The best order of 5 unequal screened charges in a linear harmonic trap

5 classical particles move on the x axis: 2 of kind A (charge q = 1, trap energy x²), 1 of kind B (charge q = 2, trap energy 1.5x²) and 2 of kind C (charge q = 3, trap energy x²). A pair at distance r adds qq′ exp(−r)/r. Find the order in the ground state, and enclose its energy E₀.

Bounds, including the cost of other orders, are rounded outwards (lower ones down, upper ones up), and the closest rival's energy down and its slack up. Percentages come from the printed bounds.

Clusters first. Write each trap energy as kx²/2. The k total 11, so Lagrange's identity bounds the trap energy below by Σ_pairs kk′r²/22, and each pair can be minimized alone.
pair | number | energy | best r | minimum
AA | 1 | (2/11)r² + exp(−r)/r | 1.218 | 0.5126
AB | 2 | (3/11)r² + 2 exp(−r)/r | 1.316 | 0.8799
AC | 4 | (2/11)r² + 3 exp(−r)/r | 1.622 | 0.8436
BC | 2 | (3/11)r² + 6 exp(−r)/r | 1.742 | 1.4309
CC | 1 | (2/11)r² + 9 exp(−r)/r | 2.107 | 1.3266
So E₀ ≥ 9.83. The sum of a triple's three such pair energies has the minimum (certified as below) AAB 2.743 (×1), AAC 2.566 (×2), BAC 3.640 (×4), CAC 3.358 (×2), CBC 4.788 (×1). Each pair lies in 3 triples, and dividing the total by 3 gives E₀ ≥ 11.31. The 5 clusters of 4, divided by 3, give 12.51.

In a fixed order each pair energy is convex in x′ − x, so it lies above its tangent at trial positions, a constant force qq′ e⁻ʳ(1 + r)/r². The particles then decouple. With G the net force on one from the others, minimizing kx²/2 − Gx gives E ≥ E_trial − Σ (kx − G)²/(2k) for that whole order. Take CAABC at −1.71, −0.72, −0.15, 0.56, 1.74. For each later particle, a row gives the distance, the pair energy and the force on that particle.
C₁ | 0.99, 1.12599, 2.263 | 1.56, 0.404108, 0.663 | 2.27, 0.273072, 0.393 | 3.45, 0.082815, 0.107
A₂ | 0.57, 0.99215, 2.733 | 1.28, 0.434433, 0.774 | 2.46, 0.104189, 0.147
A₃ | 0.71, 1.384913, 3.335 | 1.89, 0.239797, 0.367
B₄ | 1.18, 1.562434, 2.887
particle | G | kx | slack
C₁ | −3.426 | −3.42 | 9.0×10⁻⁶
A₂ | −1.391 | −1.44 | 0.00060
A₃ | −0.306 | −0.3 | 9.0×10⁻⁶
B₄ | 1.615 | 1.68 | 0.00070
C₅ | 3.508 | 3.48 | 0.00020
The rows' pair energies sum to 1.885985 + 1.530772 + 1.62471 + 1.562434, and the trap adds 6.963000. The minimum for CAABC is therefore in [13.5653, 13.5670].

trial for CAABC | lower | upper | gap/E₀
equal spacing 0.9 from −1.9, matched to the equilibrium | 4 | 15 | 81%
equilibrium rounded to 0.1 | 11.9 | 13.7 | 13%
equilibrium rounded to 0.01 | 13.5653 | 13.5670 | 0.013%
equilibrium rounded to 0.001 | 13.566712 | 13.566755 | 0.00032%
Measured from the final upper bound, the cluster bounds leave 28%, 17% and 7.8%.

The closest rival, CABAC, taken at −1.72, −0.72, 0, 0.72, 1.72, has the unbalanced forces −0.014, −0.013, 0, 0.013, 0.014, so it can't go below its energy less its slack, 13.5771 − 0.0002 = 13.5769. Certifying all 16 orders (up to reflection) at their equilibria, in interval arithmetic, took 0.02 s.
rank | order | spacings | E, at least
1 | CAABC | 0.99, 0.57, 0.71, 1.18 | 13.566749
2 | CABAC | 1.00, 0.72, 0.72, 1.00 | 13.5770
3 | ACABC | 0.86, 0.84, 0.71, 1.18 | 15.33
4 | BAACC | 0.76, 0.55, 0.82, 1.27 | 15.39
5 | ACBAC | 0.85, 1.01, 0.71, 0.99 | 15.41
6 | BCAAC | 1.02, 0.80, 0.56, 0.98 | 15.56
7 | ABACC | 0.78, 0.71, 0.83, 1.27 | 15.61
8 | AABCC | 0.63, 0.70, 1.00, 1.27 | 15.78
9 | BACAC | 0.76, 0.79, 0.80, 0.99 | 15.80
10 | ABCAC | 0.78, 0.97, 0.80, 0.99 | 16.10
11 | AACBC | 0.62, 0.78, 0.98, 1.17 | 16.14
12 | ACBCA | 0.84, 1.00, 1.00, 0.84 | 17.35
13 | ACACB | 0.84, 0.83, 0.81, 1.01 | 17.46
14 | ACCAB | 0.83, 1.11, 0.78, 0.75 | 17.90
15 | ABCCA | 0.77, 0.95, 1.11, 0.83 | 18.21
16 | AACCB | 0.61, 0.77, 1.09, 0.99 | 18.44
The first equilibrium's energy is at most 13.566750. So 13.566749 ≤ E₀ ≤ 13.566750, and the ground state is CAABC. Any inequivalent order costs at least 0.010 more, about 0.074% of E₀.